A ground-state bootstrap for a spin-½ chain with XYY and ZX terms

Each site n ∈ ℤ has a spin ½, with Pauli matrices Xₙ, Yₙ, Zₙ, and

H = Σₙ [−XₙYₙ₊₁Yₙ₊₂ + ZₙXₙ₊₁].

Without a trial state, bound ⟨ZₙXₙ₊₁⟩ and the energy per site, e, in every translation-invariant ground state.

Bounds are rounded outwards (lower ones down, upper ones up). Widths and percentages come from the printed bounds.

A ground state is stationary and no local operator A can lower its energy, so ⟨[H, A]⟩ = 0 and ⟨A†[H, A]⟩ ≥ 0. Here

[H, Xₙ] = 2i(YₙXₙ₊₁ + Xₙ₋₂Yₙ₋₁Zₙ + Xₙ₋₁ZₙYₙ₊₁),
[H, Yₙ] = 2i(Zₙ₋₁Zₙ − XₙXₙ₊₁ − ZₙYₙ₊₁Yₙ₊₂),
[H, Zₙ] = 2i(−Zₙ₋₁Yₙ − Xₙ₋₂Yₙ₋₁Xₙ − Xₙ₋₁XₙYₙ₊₁ + YₙYₙ₊₁Yₙ₊₂).

A semidefinite program over locally translation-invariant density matrices on four spins gives only ⟨ZₙXₙ₊₁⟩ ≤ 0.708. Each line adds one equation, or the real part of one inequality, rescaled and with its strings translated to the origin. It was picked for its gain and brevity, from up to 12 violated ones tried at that step. Its value at the previous optimum and the program's new bound follow. Any last steps that gained almost nothing are left out.
- A = X₁ − 2iY₁X₂: ⟨13Z₁X₂ − 4X₁X₂Z₃ − 6X₁Y₂Y₃⟩ ≤ −4 (was 9.19), and now ⟨ZₙXₙ₊₁⟩ ≤ 0.083.
- A = 2Y₁ + iX₁X₂: ⟨5Z₁X₂ − 3X₁Y₂Y₃ + 2Y₁Z₂Y₃⟩ ≤ −2 (was −1.00), and now ⟨ZₙXₙ₊₁⟩ ≤ 0.028.

Starting afresh from e ≤ 1.334:
- A = X₁ − iY₁X₂: ⟨4Z₁X₂ − 2X₁X₂Z₃ − 3X₁Y₂Y₃⟩ ≤ −2 (was 6.00), and now e ≤ 0.001.
- A = X₁Y₂ + Y₁Z₂: ⟨2Z₁X₂ + 2X₁X₂Z₃ − 5X₁Y₂Y₃ + 2Z₁Y₃Y₄⟩ ≤ 0 (was 4.67), and now e ≤ −0.145.
- A = Y₂ − iZ₁Z₂: ⟨4Z₁X₂ − 3X₁Y₂Y₃ − 2Z₁Y₃Y₄⟩ ≤ −2 (was 0.61), and now e ≤ −0.349.
No short condition was found that clearly improves ⟨ZₙXₙ₊₁⟩ ≥ −0.708.

The state may be averaged over complex conjugation, which settles many equations. With the remaining ones that fit the window (for single strings A within it), and the inequalities of all A on k adjacent spins, the bounds are as follows. Widths are those of e, relative to the estimate |e| ≈ 1.07679 from the trial state below.

spins | k | equations | ⟨ZₙXₙ₊₁⟩ | e | width / |e| | time
3 | 1 | 2 | −0.708 to 0.501 | −1.708 to 0.001 | 159% | 0.05 s
4 | 2 | 8 | −0.708 to 0.001 | −1.334 to −0.422 | 85% | 0.08 s
5 | 3 | 32 | −0.652 to −0.375 | −1.1475 to −0.797 | 33% | 0.9 s
6 | 3 | 129 | −0.632 to −0.404 | −1.133 to −0.807 | 30% | 22 s

A matrix-product state of bond dimension 32 has ⟨ZₙXₙ₊₁⟩ = −0.6046 and proves e ≤ −1.07679. On five spins:

conditions | ⟨ZₙXₙ₊₁⟩
equations only | −0.657 to 0.657
equations, k = 1 | −0.657 to 0.286
equations, k = 2 | −0.657 to −0.116
equations, k = 3 | −0.652 to −0.375
e ≤ −1.07679 only | −0.661 to −0.516
equations, k = 3, e ≤ −1.07679 | −0.642 to −0.520

The interval from commutators, of width 0.277, is 1.9 times wider than the one from the trial energy, of width 0.145. On five spins positivity alone gives e ≥ −1.1745, and commutators raise that to −1.1475, closing about 28% of its gap to −1.07679. Without a trial state, the best bounds are −0.632 ≤ ⟨ZₙXₙ₊₁⟩ ≤ −0.404 and −1.133 ≤ e ≤ −0.807. They come from the first table's row for six spins. The programs' certificates are not printed.